Casimir bounds for a Heisenberg magnet on a graph of eight sites and eleven bonds

Site i has spin sᵢ and spin vector Sᵢ (ħ = 1). Enclose the lowest eigenvalue E₀ of
  (a) H = S₁·S₂ + 2S₁·S₃ + 2S₂·S₃ + 2S₂·S₄ + 2S₃·S₄ + 3S₃·S₅ + 2S₄·S₅ + 2S₅·S₆ + 3S₅·S₇ + 3S₆·S₇ + 2S₇·S₈, with all spins 1/2
  (b) H = S₁·S₂ + S₁·S₃ + S₂·S₃ + S₂·S₄ + S₃·S₄ + S₃·S₅ + S₄·S₅ + S₅·S₆ + S₅·S₇ + S₆·S₇ + S₇·S₈, with all spins 1/2

Bounds are rounded outwards (lower ones down, upper ones up). Percentages come from the rounded numbers as printed.

(a) Giving each term its own lowest eigenvalue, E₀ ≥ −18. Larger blocks can do better, and the addition of angular momenta solves some of them.

If the spins of two groups of sites add up to p ≥ q, the scalar product of their spin vectors is at least −q(p + 1). Allowing stars (a site with some of its neighbours), write H as the sum of the left sides in
  S₂·(S₁ + S₄) ≥ −(1/2)·2 = −1
  2S₃·(S₁ + S₂ + S₄ + S₅) ≥ −2·(1/2)·3 = −3
  S₄·(S₂ + S₅) ≥ −1
  S₅·(S₃ + S₄ + S₆ + S₇) ≥ −(1/2)·3 = −3/2
  S₆·(S₅ + S₇) ≥ −1
  2S₇·(S₅ + S₆ + S₈) ≥ −2·(1/2)·(5/2) = −5/2
The shared terms add up: 1 + 1 = 2 for S₂·S₄, S₄·S₅, S₅·S₆; 2 + 1 = 3 for S₃·S₅; 1 + 2 = 3 for S₅·S₇, S₆·S₇. So E₀ ≥ −10.

Over all pairs of a group with total spin S, Σ Sᵢ·Sⱼ = [S(S+1) − Σ sᵢ(sᵢ+1)]/2. Allowing fully connected groups, write H as the sum of the left sides in
  (1/3)S₂·(S₁ + S₄) ≥ −(1/3)·(1/2)·2 = −1/3
  (4/3)S₃·(S₁ + S₅) ≥ −(4/3)·(1/2)·2 = −4/3
  (1/3)S₄·(S₂ + S₅) ≥ −1/3
  S₅·(S₃ + S₄ + S₆ + S₇) ≥ −3/2
  S₇·(S₆ + S₈) ≥ −1
  S₇·(S₅ + S₆ + S₈) ≥ −(1/2)·(5/2) = −5/4
  (2/3)[S₁·S₂ + S₁·S₃ + S₂·S₃] ≥ (2/3)(3/4 − 3·(3/4))/2 = −1/2
  (4/3)[S₂·S₃ + S₂·S₄ + S₃·S₄] ≥ (4/3)(3/4 − 3·(3/4))/2 = −1
  (2/3)[S₃·S₄ + S₃·S₅ + S₄·S₅] ≥ −1/2
  S₅·S₆ + S₅·S₇ + S₆·S₇ ≥ (3/4 − 3·(3/4))/2 = −3/4
Here 1/3 + 2/3 = 1 for S₁·S₂; 1/3 + 1/3 + 4/3 = 2 for S₂·S₄; 4/3 + 2/3 = 2 for S₁·S₃, S₃·S₄; 4/3 + 1 + 2/3 = 3 for S₃·S₅; 1/3 + 1 + 2/3 = 2 for S₄·S₅; 1 + 1 = 2 for S₅·S₆, S₇·S₈; 1 + 1 + 1 = 3 for S₅·S₇, S₆·S₇; 2/3 + 4/3 = 2 for S₂·S₃. So E₀ ≥ −17/2 = −8.5. Allowing bipartite blocks (two groups with every bond between them) gains nothing.

For an upper bound, take 3a − b + 2c − d, where a = (1,3)(2,4)(5,6)(7,8), b = (1,6)(2,4)(3,5)(7,8), c = (1,8)(2,4)(3,5)(6,7), d = (1,5)(2,3)(4,6)(7,8) are products of singlets (↑↓ − ↓↑)/√2. Between two of them, Sᵢ·Sⱼ is −3/4 or 3/4 times the overlap if their bonds link i to j in an odd or even number of steps, and otherwise 0. So
  ⟨a|H|a⟩ = (3/4)(−2 − 2 − 2 − 2) = −6
  ⟨a|b⟩ = −1/2, ⟨a|H|b⟩ = (−3/8)(−2 − 2 − 3 − 2 − 2) = 33/8
  ⟨a|c⟩ = 1/4, ⟨a|H|c⟩ = (3/16)(−2 − 2 − 3 − 2 + 3 − 3 − 2) = −33/16
  ⟨a|d⟩ = 1/4, ⟨a|H|d⟩ = (3/16)(1 − 2 − 2 − 2 + 2 + 3 + 2 − 2 − 2) = −3/8
  ⟨b|H|b⟩ = (3/4)(−2 − 3 − 2) = −21/4
  ⟨b|c⟩ = −1/2, ⟨b|H|c⟩ = (−3/8)(−2 − 3 − 3 − 2) = 15/4
  ⟨b|d⟩ = 1/4, ⟨b|H|d⟩ = (3/16)(−1 + 2 − 2 − 2 + 2 − 3 − 2 + 2 − 2) = −9/8
  ⟨c|H|c⟩ = (3/4)(−2 − 3 − 3) = −6
  ⟨c|d⟩ = −1/8, ⟨c|H|d⟩ = (−3/32)(−1 + 2 − 2 − 2 + 2 − 3 − 2 + 2 − 3 − 3 − 2) = 9/8
  ⟨d|H|d⟩ = (3/4)(−2 − 2) = −3
and ⟨H⟩ = [9·(−6) − 6·(33/8) + 12·(−33/16) − 6·(−3/8) − 21/4 − 4·(15/4) + 2·(−9/8) + 4·(−6) − 4·(9/8) − 3]/[9 − 6·(−1/2) + 12·(1/4) − 6·(1/4) + 1 − 4·(−1/2) + 2·(1/4) + 4 − 4·(−1/8) + 1] = −69/10 = −6.9.

Hence −8.5 ≤ E₀ ≤ −6.9, a gap of 23% of the trial energy's depth below the spectrum's mean (at 0). Numerically (uncertified) E₀ ≈ −7.0810, so the lower bound has 89% of the slack.

(b) Term by term, E₀ ≥ −33/4.

Allowing stars, write H as the sum of the left sides in
  (1/2)S₅·S₆ ≥ −(1/2)·(1/2)·(3/2) = −3/8
  (1/2)S₁·(S₂ + S₃) ≥ −(1/2)·(1/2)·2 = −1/2
  (1/2)S₂·(S₁ + S₃ + S₄) ≥ −(1/2)·(1/2)·(5/2) = −5/8
  (1/2)S₃·(S₁ + S₂ + S₄ + S₅) ≥ −(1/2)·(1/2)·3 = −3/4
  (1/2)S₄·(S₂ + S₃ + S₅) ≥ −5/8
  (1/2)S₅·(S₃ + S₄ + S₆ + S₇) ≥ −3/4
  (1/2)S₇·(S₆ + S₈) ≥ −1/2
  (1/2)S₇·(S₅ + S₆ + S₈) ≥ −5/8
Here 1/2 + 1/2 = 1 for S₅·S₆, S₁·S₂, S₁·S₃, S₂·S₃, S₂·S₄, S₃·S₄, S₃·S₅, S₄·S₅, S₅·S₇, S₆·S₇, S₇·S₈. So E₀ ≥ −19/4 = −4.75.

Allowing fully connected groups, write H as the sum of the left sides in
  S₇·S₈ ≥ −(1/2)·(3/2) = −3/4
  (1/3)S₂·(S₁ + S₄) ≥ −1/3
  (1/3)S₃·(S₁ + S₅) ≥ −1/3
  (1/3)S₄·(S₂ + S₅) ≥ −1/3
  (2/3)[S₁·S₂ + S₁·S₃ + S₂·S₃] ≥ −1/2
  (1/3)[S₂·S₃ + S₂·S₄ + S₃·S₄] ≥ (1/3)(3/4 − 3·(3/4))/2 = −1/4
  (2/3)[S₃·S₄ + S₃·S₅ + S₄·S₅] ≥ −1/2
  S₅·S₆ + S₅·S₇ + S₆·S₇ ≥ −3/4
Here 1/3 + 2/3 = 1 for S₁·S₂, S₁·S₃, S₃·S₅, S₄·S₅, S₃·S₄; 1/3 + 1/3 + 1/3 = 1 for S₂·S₄; 2/3 + 1/3 = 1 for S₂·S₃. So E₀ ≥ −15/4 = −3.75. Allowing bipartite blocks gains nothing.

For an upper bound, take 3a + 3b − c, where a = (1,2)(3,4)(5,6)(7,8), b = (1,3)(2,4)(5,6)(7,8), c = (1,6)(2,3)(4,5)(7,8). So
  ⟨a|H|a⟩ = (3/4)(−1 − 1 − 1 − 1) = −3
  ⟨a|b⟩ = 1/2, ⟨a|H|b⟩ = (3/8)(−1 − 1 + 1 − 1 − 1 − 1 − 1) = −15/8
  ⟨a|c⟩ = 1/4, ⟨a|H|c⟩ = (3/16)(−1 + 1 − 1 + 1 − 1 + 1 − 1 − 1 − 1) = −9/16
  ⟨b|H|b⟩ = (3/4)(−1 − 1 − 1 − 1) = −3
  ⟨b|c⟩ = −1/4, ⟨b|H|c⟩ = (−3/16)(1 − 1 − 1 − 1 + 1 − 1 − 1 − 1 − 1) = 15/16
  ⟨c|H|c⟩ = (3/4)(−1 − 1 − 1) = −9/4
and ⟨H⟩ = [9·(−3) + 18·(−15/8) − 6·(−9/16) + 9·(−3) − 6·(15/16) − 9/4]/[9 + 18·(1/2) − 6·(1/4) + 9 − 6·(−1/4) + 1] = −369/112 ≤ −3.2946.

Hence −3.75 ≤ E₀ ≤ −3.2946, a gap of 14% of the trial energy's depth below the spectrum's mean (at 0). Numerically E₀ ≈ −3.3414, so the lower bound has 90% of the slack.